Order of two Bloch levels at Y in a rectangular lattice with plane group p2mg

A particle in the infinite continuum has H = −∇² + V, with

V = −2.5 C₁ + 1.5 C₂
C₁ = sin x sin y
C₂ = cos 2x cos y

The coordinates are the phases bᵢ·r of the cell's reciprocal basis, so ∇² = ∂x² + 2∂y², with energies in units of ħ²b₁²/2m. Reciprocal vectors G = (h, j) have integer entries, and |G|² = h² + 2j².

At Bloch vector k = (0, 1/2), sector A is even under (x, y) → (−x + π, y) and (x + π, −y). Sector B is even under (−x + π, y), and odd under (x + π, −y). Bound their lowest levels, E_A and E_B, and Δ = E_B − E_A.

Bounds are rounded outwards (lower ones down, upper ones up). Percentages, and bounds on Δ for this V, come from the printed numbers.

Term by term V ≥ −(2.5×1 + 1.5×1) = −4, and subdividing the cell proves V ≥ v = −2.92.

Sector A has symmetrized waves of kinetic energy 0.5, 1.5, 4.5, …, of which eight are needed.

function | kinetic energy t | mean square
f₁ = cos(y/2) | 0.5 | 1/2
f₂ = sin x sin(y/2) | 1.5 | 1/4
f₃ = cos 2x cos(y/2) | 4.5 | 1/4
f₄ = cos(3y/2) | 4.5 | 1/2
f₅ = sin x sin(3y/2) | 5.5 | 1/4
f₆ = cos 2x cos(3y/2) | 8.5 | 1/4
f₇ = sin 3x sin(y/2) | 9.5 | 1/4
f₈ = sin 3x sin(3y/2) | 13.5 | 1/4

C₁f₁ = (1/2) f₂ + (1/2) f₅
C₂f₁ = (1/2) f₃ + (1/2) f₆
Vf₁ = −1.25 f₂ + 0.75 f₃ − 1.25 f₅ + 0.75 f₆
C₁f₂ = (1/4) f₁ − (1/4) f₃ − (1/4) f₄ + (1/4) f₆
C₂f₂ = (1/4) f₂ − (1/4) f₅ − (1/4) f₇ + (1/4) f₈
Vf₂ = −0.625 f₁ + 0.375 f₂ + 0.625 f₃ + 0.625 f₄ − 0.375 f₅ − 0.625 f₆ − 0.375 f₇ + 0.375 f₈

So f₁ has energy θ = 0.5, and squared couplings (after normalization) w₂ = 1.25²/2 = 0.78125, w₃ = 0.75²/2 = 0.28125, w₅ = 1.25²/2 = 0.78125 and w₆ = 0.75²/2 = 0.28125. Orthogonal to f₁ and f₂, H ≥ t + v ≥ 4.5 − 2.92 = 1.58. So E = −0.59 is a lower bound if the Schur complement of H − E on f₁ and f₂ is nonnegative. Each other function lowers that by at most the product of its couplings over t + v − E, which leaves 1/2 × [[a, b], [b, c]], with
a = 1.09 − 0.28125/2.17 − 0.78125/3.17 − 0.28125/6.17 ≥ 0.668
c = 1.2325 − 0.5859375/2.17 − 0.0703125/3.17 − 0.1953125/6.17 − 0.0703125/7.17 − 0.0703125/11.17 ≥ 0.892
|b| = |−0.625 − 0.234375/2.17 − 0.234375/3.17 + 0.234375/6.17| ≤ 0.769
As a > 0 and ac ≥ b², E_A ≥ −0.59. From above, f₁ + u f₂ has energy (0.5 − 1.25 u + 0.9375 u²)/(1 + 0.5 u²), and u = 0.69 gives E_A ≤ 0.07.

Sector B starts at t = 0.5, 1.5, 4.5, …, of which eight are needed.

function | t | mean square
g₁ = sin(y/2) | 0.5 | 1/2
g₂ = sin x cos(y/2) | 1.5 | 1/4
g₃ = cos 2x sin(y/2) | 4.5 | 1/4
g₄ = sin(3y/2) | 4.5 | 1/2
g₅ = sin x cos(3y/2) | 5.5 | 1/4
g₆ = cos 2x sin(3y/2) | 8.5 | 1/4
g₇ = sin 3x cos(y/2) | 9.5 | 1/4
g₈ = sin 3x cos(3y/2) | 13.5 | 1/4

C₁g₁ = (1/2) g₂ − (1/2) g₅
C₂g₁ = −(1/2) g₃ + (1/2) g₆
Vg₁ = −1.25 g₂ − 0.75 g₃ + 1.25 g₅ + 0.75 g₆
C₁g₂ = (1/4) g₁ − (1/4) g₃ + (1/4) g₄ − (1/4) g₆
C₂g₂ = −(1/4) g₂ − (1/4) g₅ + (1/4) g₇ + (1/4) g₈
Vg₂ = −0.625 g₁ − 0.375 g₂ + 0.625 g₃ − 0.625 g₄ − 0.375 g₅ + 0.625 g₆ + 0.375 g₇ + 0.375 g₈

Here θ = 0.5, and w₂ = 1.25²/2 = 0.78125, w₃ = 0.75²/2 = 0.28125, w₅ = 1.25²/2 = 0.78125 and w₆ = 0.75²/2 = 0.28125. Keeping g₁ and g₂, with E = −0.46 below 4.5 − 2.92:
a = 0.96 − 0.28125/2.04 − 0.78125/3.04 − 0.28125/6.04 ≥ 0.518
c = 0.7925 − 0.5859375/2.04 − 0.0703125/3.04 − 0.1953125/6.04 − 0.0703125/7.04 − 0.0703125/11.04 ≥ 0.433
|b| = |−0.625 + 0.234375/2.04 + 0.234375/3.04 − 0.234375/6.04| ≤ 0.472
As a > 0 and ac ≥ b², E_B ≥ −0.46. From above, g₁ + u g₂ has energy (0.5 − 1.25 u + 0.5625 u²)/(1 + 0.5 u²), and u = 1 gives E_B ≤ −0.12.

So far −0.53 ≤ Δ ≤ 0.47, which leaves the order open. Now let P project on a sector's n functions of least kinetic energy, listed above or not. Ritz's upper bound ignores the rest. Schur's lower bound keeps the couplings to them, but lowers V to −2.92 among them. Aronszajn's lowers W = V + 2.92 ≥ 0 to WP(PWP)⁻¹PW, and also bounds the second level, which Temple's inequality needs.

sector | n | Ritz (upper) | Schur | Aronszajn | Temple | (upper − best lower)/splitting | time
A | 1 | 0.50 | −1.81 | −1.55 | no bound | 7702% | 4 ms
A | 4 | −0.08 | −0.46 | −0.39 | −0.70 | 1165% | 3 ms
A | 10 | −0.2796 | −0.2826 | −0.2825 | −0.2993 | 11% | 3 ms
A | 22 | −0.2820750 | −0.2820789 | −0.2820788 | −0.2821368 | 0.014% | 4 ms
A | 49 | −0.28207860 | −0.28207861 | −0.28207861 | −0.28207861 | 3.8×10⁻⁵% | 7 ms
B | 1 | 0.50 | −1.81 | −1.55 | no bound | 7702% | 3 ms
B | 4 | −0.18 | −0.39 | −0.37 | −0.98 | 714% | 3 ms
B | 10 | −0.30811 | −0.30878 | −0.30876 | −0.31652 | 2.4% | 4 ms
B | 22 | −0.3086924 | −0.3086936 | −0.3086936 | −0.3087189 | 0.0045% | 4 ms
B | 49 | −0.30869344 | −0.30869345 | −0.30869345 | −0.30869345 | 3.8×10⁻⁵% | 7 ms

Hence −0.02661485 ≤ Δ ≤ −0.02661483, and B is lower. Among all the levels at this k (uncertified), E_A is band 2 and E_B is band 1.

First-order perturbation theory gives Δ = 0, missing the splitting. Second order gives 0.5 − 0.78125/1 − 0.28125/4 − 0.78125/5 − 0.28125/8 ≈ −0.543 for A, which is provably too low, by about 980% of |Δ|. For B it gives 0.5 − 0.78125/1 − 0.28125/4 − 0.78125/5 − 0.28125/8 ≈ −0.543, which is provably too low, by about 880% of |Δ|.

By Hellmann–Feynman, ⟨C⟩ is a level's slope in that term's amplitude. Every term has mean 0 in f₁ and g₁. The means in the converged states are uncertified.

term | mean in state A | in state B
C₁ | 0.46 | 0.46
C₂ | −0.10 | −0.12

Removing any one term leaves a proved |Δ| ≤ 0.000001.